Quenched free energy of a disordered monomer–dimer gas on a ladder

Dimers cover bonds of an infinite two-leg ladder without sharing sites. A step adds a rung, with weight u for a dimer on it, and x for each dimer from it to the next rung. Steps are independently of type A with u = 1 or B with u = 3, equally likely, and x = 2 throughout. Bound γ = lim ⟨ln Z⟩/N = −βf per step.

Bounds are rounded outwards (lower ones down, upper ones up), and the gaps between them come from the printed numbers.

The state is the number of dimers that reach forward, 0, 1 or 2. From the old state (row) to the new (column), the transfer matrices are A = [2 4 4; 1 2 0; 1 0 0] and B = [4 4 4; 1 2 0; 1 0 0].

By Jensen, averaging Z itself bounds γ from above: (1/2)A + (1/2)B = [3 4 4; 1 2 0; 1 0 0] has the characteristic polynomial λ³ − 5λ² − 2λ + 8 and top eigenvalue 5.0839, so γ ≤ 1.6261. Multiplying each type's matrix by some c > 0 only adds ⟨ln c⟩ to γ, but can improve this annealed bound (Morita). Annealing shifts the types' frequencies to 0.438 and 0.562, and c = (5, 4) counters that. It gives [26 36 36; 9 18 0; 9 0 0]/2, with eigenvalue 22.5624, and subtracting (1/2) ln 5 + (1/2) ln 4 leaves γ ≤ 1.6185. Such weights on runs of 2, 3 and 4 steps give 1.6183071, 1.6183060 and 1.6183057. From below, ln Z is convex in the entries' logarithms, so each entry may be replaced by its geometric mean: [2.8284 4 4; 1 2 0; 1 0 0] has eigenvalue 4.9762, and γ ≥ 1.6046.

End the product of matrices with the column e = (4, 1, 1), which doesn't change γ. A step M after the k steps W multiplies Z by a weighted mean of the ratios of WMe's components to We's, whatever came earlier. So the mean logarithms of the least and greatest ratio bound γ.
k = 0: Ae = (16, 6, 4): 4 to 6; Be = (24, 6, 4): 4 to 6. So ln 4 ≤ γ ≤ ln 6, or 1.386 ≤ γ ≤ 1.792.
k = 1: AAe = (72, 28, 16): 4 to 14/3; ABe = (88, 36, 24): 11/2 to 6; BAe = (104, 28, 16): 4 to 14/3; BBe = (136, 36, 24): 17/3 to 6. So (1/2) ln 4 + (1/4) ln(11/2) + (1/4) ln(17/3) ≤ γ ≤ (1/2) ln(14/3) + (1/2) ln 6, or 1.552 ≤ γ ≤ 1.667.
k = 2: AAAe = (320, 128, 72): 40/9 to 32/7; AABe = (416, 160, 88): 11/2 to 52/9; ABAe = (384, 160, 104): 13/3 to 40/9; ABBe = (512, 208, 136): 17/3 to 64/11; BAAe = (464, 128, 72): 58/13 to 32/7; BABe = (592, 160, 88): 11/2 to 40/7; BBAe = (592, 160, 104): 13/3 to 40/9; BBBe = (784, 208, 136): 17/3 to 52/9. So 1.599 ≤ γ ≤ 1.630.
k = 3: AAAAe = (1440, 576, 320): 40/9 to 9/2; AAABe = (1824, 736, 416): 57/10 to 52/9; AABAe = (1824, 704, 384): 48/11 to 22/5; AABBe = (2400, 928, 512): 75/13 to 64/11; ABAAe = (1728, 720, 464): 58/13 to 9/2; ABABe = (2176, 912, 592): 17/3 to 57/10; ABBAe = (2240, 912, 592): 74/17 to 57/13; ABBBe = (2944, 1200, 784): 23/4 to 75/13; BAAAe = (2080, 576, 320): 40/9 to 9/2; BAABe = (2656, 736, 416): 166/29 to 52/9; BABAe = (2592, 704, 384): 48/11 to 22/5; BABBe = (3424, 928, 512): 214/37 to 64/11; BBAAe = (2656, 720, 464): 58/13 to 9/2; BBABe = (3360, 912, 592): 210/37 to 57/10; BBBAe = (3424, 912, 592): 74/17 to 57/13; BBBBe = (4512, 1200, 784): 282/49 to 75/13. So 1.6140 ≤ γ ≤ 1.6220.

Gaps are relative to the plain annealed bound's excess over the last row's midpoint, 0.0078.
k | sequences | γ ≥ | γ ≤ | gap | time
3 | 16 | 1.6140 | 1.6220 | 103% | <0.01 s
4 | 32 | 1.6170 | 1.6190 | 26% | <0.01 s
5 | 64 | 1.61802 | 1.61858 | 7.2% | <0.01 s
6 | 128 | 1.61821 | 1.61836 | 1.9% | <0.01 s
7 | 256 | 1.618287 | 1.618325 | 0.49% | <0.01 s
8 | 512 | 1.6182994 | 1.6183093 | 0.13% | <0.01 s
10 | 2,048 | 1.61830522 | 1.61830593 | 0.0091% | <0.01 s

The periodic chain AB = [16 16 8; 6 8 4; 4 4 4] grows at 1.6072 per step, below γ. Long pure stretches, with eigenvalues 4.4940 and 5.7588, give 1.6267, above γ.